19 strictly correlated electrons in a super-Gaussian dot with a super-Gaussian core

In the continuous plane, 19 electrons have a density ρ that is the sum of a part ∝ exp(−r³), holding 0.5, and a part ∝ exp(−r³/8), holding 18.5. Pairs at distance d repel with w = 1/d. V is the least mean repulsion of any plan, a joint distribution of the 19 positions with density ρ.

Bounds on V and on integrals are rounded outwards (lower ones down, upper ones up), and percentages come from the printed numbers unless stated otherwise. The tangent's constant term is rounded down.

For a closed-form bound, project each position stereographically to a unit vector X in three dimensions, with r = 1.2 on the equator. Then 1/d = cc′/|X − X′| for c² = 2.4/(1.44 + r²). By its tangent in |X − X′|² near 1.45², 1/|X − X′| is at least 0.7064 + 0.328 X·X′. The pair sums are squares of Σc and ΣcX less self-terms, and a mean square is at least the squared mean. With ∫ρc ≥ 16.18, ∫ρc² ≤ 14.65 and |∫ρcX| ≥ 0.56, this gives V ≥ ½[0.7064(16.18² − 14.65) + 0.328(0.56² − 14.65)] ≥ 84.9.

Upper bounds. The mean number N(r) within r is 1, 2, … at r = 0.421, 0.599, 0.739, 0.861, 0.972, 1.08, 1.18, 1.28, 1.37, 1.47, 1.57, 1.67, 1.78, 1.89, 2.02, 2.17, 2.35, 2.62. Cut ρ into 1900 thin annuli of equal weight, deal them into 100 equally likely configurations, optimize each one's angles and rotate it at random. Placing electrons at N(r) = t, 1 + t, 2 + t, … for 0 < t < 1 gives V ≤ 100.120, the zigzag t, 2 − t, 2 + t, 4 − t, 4 + t, … gives 100.003, and annealing the deal gives 99.932 (12 s).

Lower bounds. Suppose w ≥ g = u(r) + u(r′) + Σ_{l≤L} K_l(r, r′) cos lθ at all radii and mutual angles θ, where each kernel K_l is positive semidefinite. Summed over all pairs and self-pairs, its term is a sum of squared multipole moments, which average at least those of ρ (zero for l > 0). So V ≥ 18∫ρu + ½∬ρρK₀ − ½Σ∫ρK_l(r, r). A semidefinite program finds g in 20 radial splines, and interval arithmetic checks it everywhere, lowering it slightly where needed. Gaps to the best plan are relative to its repulsion:
L | unknowns | V ≥ | gap | time | g at r = r′ = 1.4
0 | 210 | 66.467 | 33% | 6 s | 0.357
1 | 420 | 85.891 | 14% | 9 s | 0.504 + 0.221 cos θ
2 | 630 | 93.594 | 6.3% | 10 s | 0.591 + 0.347 cos θ + 0.114 cos 2θ
3 | 840 | 97.088 | 2.8% | 9 s | 0.650 + 0.438 cos θ + 0.186 cos 2θ + 0.066 cos 3θ
4 | 1050 | 98.684 | 1.2% | 13 s | 0.691 + 0.503 cos θ + 0.240 cos 2θ + 0.109 cos 3θ + 0.038 cos 4θ
6 | 1470 | 99.734 | 0.20% | 21 s | 0.741 + 0.586 cos θ + 0.309 cos 2θ + 0.165 cos 3θ + 0.083 cos 4θ + 0.036 cos 5θ + 0.012 cos 6θ
8 | 1890 | 99.852 | 0.080% | 27 s | 0.758 + 0.615 cos θ + 0.334 cos 2θ + 0.187 cos 3θ + 0.101 cos 4θ + 0.050 cos 5θ + 0.022 cos 6θ + 0.008 cos 7θ + 0.002 cos 8θ
12 | 2730 | 99.853 | 0.079% | 59 s | 0.758 + 0.614 cos θ + 0.334 cos 2θ + 0.186 cos 3θ + 0.100 cos 4θ + 0.050 cos 5θ + 0.022 cos 6θ + 0.008 cos 7θ + 0.002 cos 8θ
Terms of g under 0.0005 in size are left out.

So 99.853 ≤ V ≤ 99.932. What follows is uncertified. In the best plan, multipole fluctuations account for 4% of the unrounded gap (l = 0), 7% (l = 1), 5% (l = 2), 4% (l = 3), 4% (l = 4) and 3% (l = 5). The rest is any other l, w − g on the plan's pairs, and discretization.

The bound's derivative approximates the Kantorovich potential v = δV/δρ; a trap −v would balance the repulsion. The last three columns are averages over the best plan, for an electron at r and for the count within r:
r | N(r) | ρ | v − v(3.1) | r² × outward force | distance to nearest neighbour | count's variance
0.19 | 0.20 | 1.8 | 9.19 | 0.03 | 0.76 | 0.2
0.33 | 0.62 | 1.8 | 9.04 | 0.14 | 0.77 | 0.2
0.68 | 2.56 | 1.7 | 8.34 | 1.20 | 0.79 | 0.4
0.92 | 4.53 | 1.6 | 7.61 | 2.94 | 0.78 | 0.4
1.1 | 6.23 | 1.4 | 6.95 | 4.70 | 0.81 | 0.3
1.3 | 8.26 | 1.3 | 6.14 | 7.22 | 0.83 | 0.6
1.5 | 10.31 | 1.1 | 5.27 | 9.92 | 0.89 | 0.4
1.7 | 12.27 | 0.88 | 4.40 | 12.34 | 0.95 | 0.4
1.9 | 14.05 | 0.69 | 3.55 | 14.69 | 1.0 | 0.8
2.2 | 16.19 | 0.43 | 2.40 | 17.03 | 1.1 | 0.3
2.8 | 18.43 | 0.10 | 0.650 | 18.64 | 1.5 | 0.2
3.1 | 18.80 | 0.039 | 0 | 19.02 | 1.7 | 0.2

How closely the rounded series for g follow w at r = r′ = 1.4 (rounded and not yet lowered, they can slightly exceed it):
θ | w | L = 1 | L = 2 | L = 4 | L = 12
15° | 2.736 | 0.717 | 1.025 | 1.481 | 1.832
30° | 1.380 | 0.695 | 0.949 | 1.228 | 1.334
45° | 0.933 | 0.660 | 0.836 | 0.932 | 0.933
60° | 0.714 | 0.615 | 0.708 | 0.695 | 0.712
75° | 0.587 | 0.561 | 0.582 | 0.555 | 0.586
90° | 0.505 | 0.504 | 0.477 | 0.489 | 0.504
105° | 0.450 | 0.447 | 0.402 | 0.449 | 0.450
120° | 0.412 | 0.394 | 0.361 | 0.410 | 0.412
150° | 0.370 | 0.313 | 0.347 | 0.356 | 0.370
180° | 0.357 | 0.283 | 0.358 | 0.357 | 0.358

Each program's dual is a relaxed pair distribution. In any plan 19 + 2⟨Σ_{i<j} cos lθ⟩ is a mean square, but these distributions need to keep it nonnegative only for l ≤ L:
l | L = 1 | L = 2 | L = 4 | L = 12 | plan
1 | 0.04 | 0.2 | 0.1 | 0.1 | 0.1
2 | −314 | 0.3 | 1.1 | 0.3 | 0.3
3 | 71 | −299 | 1.1 | 4 | 4
4 | 335 | 88 | 4 | 2.5 | 1.6
5 | −64 | 46 | −247 | 0.6 | 1.3
6 | −270 | 294 | 109 | 22 | 26